Ising model on the Shastry–Sutherland lattice: how to share the energy among clusters

The infinite Shastry–Sutherland lattice has sites (1,−2), (−2,−1), (2,1), (−1,2), repeated with periods (6,0) and (0,6), with metric R² = x² + y². Each site has a spin σ = ±1, and H = Σ J σᵢσⱼ − Σ h σᵢ, counting each pair once, with couplings labelled by symmetry class.

class | R² | example | pairs per site
1 | 8 | (4,−1) to (2,1) | 1/2
2 | 10 | (2,1) to (−1,2) | 2

Bound the ground-state energy per site, E₀, for (J₁, J₂, h) = (5, 3, 4), (8, −1, 6) and (5, 3, 2).

With spatial averages M = ⟨σ⟩ and C = ⟨σᵢσⱼ⟩, the energy per site is E = (1/2)J₁C₁ + 2J₂C₂ − hM. If a cluster's energy ε averages to E over its symmetry images, then E₀ ≥ min ε. Equal shares divide each coefficient by the number of such terms in the cluster. Optimized shares, from a linear program, move weight between terms that are congruent under the lattice's symmetries. Consistent marginals also allow differences of congruent products that are not in H, which average to zero too. Every bound is checked exactly on all states. The clusters need not be nested, and a site's letter also stands for its value.

sites | cluster | terms in M, C₁, C₂ | states up to symmetry
4 | a (1,−2), b (4,−1), c (2,1), d (5,2) | 4, 1, 4 | 9
6 | a (5,−4), b (7,−2), c (4,−1), d (2,1), e (−1,2), f (1,4) | 6, 3, 4 | 24
8 | a (−1,−4), b (1,−2), c (−2,−1), d (4,−1), e (−4,1), f (2,1), g (−1,2), k (1,4) | 8, 4, 8 | 70
10 | a (8,−5), b (5,−4), c (1,−2), d (7,−2), e (4,−1), f (2,1), g (−1,2), k (5,2), l (1,4), m (−2,5) | 10, 3, 12 | 312
12 | a (2,−5), b (−1,−4), c (−5,−2), d (1,−2), e (−2,−1), f (4,−1), g (−4,1), k (2,1), l (−1,2), m (5,2), o (1,4), p (−2,5) | 12, 4, 16 | 1044

The 4-site cluster can be checked by hand. The table below lists its states up to symmetry, with their sums of the terms in M, C₁, C₂, and their energies.
For (5, 3, 4), equal shares for (M, C₁, C₂) are (−1, 5/2, 3/2), which gives ε₁ ≥ −9/2. Adding (1/6)(a + d) − (1/6)(b + c), which averages to 0, gives ε₁′ ≥ −25/6.
For (8, −1, 6), equal shares are (−3/2, 4, −1/2), which gives ε₂ ≥ −7. Adding (3/2)(a + d) − (3/2)(b + c), which averages to 0, gives ε₂′ ≥ −4.
For (5, 3, 2), equal shares are (−1/2, 5/2, 3/2), which gives ε₃ ≥ −7/2.

abcd | sums of its terms | 2ε₁ | 6ε₁′ | 2ε₂ | ε₂′ | 2ε₃
++++ | 4, 1, 4 | 9 | 27 | −8 | −4 | 13
+++− | 2, 1, 0 | 1 | 1 | 2 | −2 | 3
++−+ | 2, −1, 0 | −9 | −25 | −14 | −4 | −7
++−− | 0, −1, 0 | −5 | −15 | −8 | −4 | −5
+−−+ | 0, 1, −4 | −7 | −17 | 12 | 12 | −7
+−−− | −2, 1, 0 | 9 | 29 | 14 | 10 | 7
−++− | 0, 1, −4 | −7 | −25 | 12 | 0 | −7
−+−− | −2, −1, 0 | −1 | −5 | −2 | −4 | −3
−−−− | −4, 1, 4 | 25 | 75 | 16 | 8 | 21

For (5, 3, 4), take σ = −1 only where y ≡ 1, 5 mod 9 (12-site cell). Its moments (M, C₁, C₂) are (1/3, −1/3, −1/3), so E₀ ≤ −25/6. The table gives a lowest state of each cluster under equal shares, and its lower bounds. Gaps, in brackets, are relative to the ordering energy (a uniformly random configuration’s energy minus this one’s), 25/6. Consistent marginals gain nothing over optimized shares on these clusters.

sites | lowest state | equal | optimized
4 | ++−+ | −9/2 (8.0%) | −25/6
6 | ++−++− | −31/6 (24%) | −25/6
8 | ++−++−++ | −5 (20%) | −25/6
10 | +++−+−+++− | −133/30 (6.4%) | −25/6
12 | ++−−++++−−++ | −13/3 (4.0%) | −25/6

So E₀ = −25/6. On 4 sites equal shares pick ++−+, which, averaged over the cluster's symmetries, gives ⟨b⟩ = 0 but ⟨a⟩ = 1, although these are congruent.

For (8, −1, 6), take σ = −1 only where y ≡ 1 mod 3 (4-site cell). Its moments are (0, −1, 0), so E₀ ≤ −4. Gaps, in brackets, are relative to the ordering energy, 4. Consistent marginals gain nothing over optimized shares on these clusters. An entry “same” repeats the bound to its left.

sites | lowest state | equal | optimized
4 | ++−+ | −7 (75%) | −4
6 | +++−+− | −13/3 (8.3%) | −4
8 | ++++++++ | −4 | same
10 | +++−+−++−+ | −32/5 (60%) | −4
12 | +++−++−−++−+ | −6 (50%) | −4

So E₀ = −4.

For (5, 3, 2), take σ = −1 only where x ≡ 0 mod 2 (4-site cell). Its moments are (0, 1, −1), so E₀ ≤ −7/2. Gaps, in brackets, are relative to the ordering energy, 7/2. Consistent marginals gain nothing over optimized shares on these clusters.

sites | lowest state | equal | optimized
4 | ++−+ | −7/2 | same
6 | ++−+−− | −31/6 (48%) | −7/2
8 | ++−++−++ | −4 (14%) | −7/2
10 | −+++−−+++− | −39/10 (11%) | −7/2
12 | ++−−++++−−++ | −11/3 (4.8%) | −7/2

So E₀ = −7/2. On 6 sites equal shares pick ++−+−−, which gives ⟨cd⟩ = −1 but ⟨ab⟩ = 1.

The linear programs for the two largest clusters took 0.1 s on 10 sites and 0.5 s on 12 sites.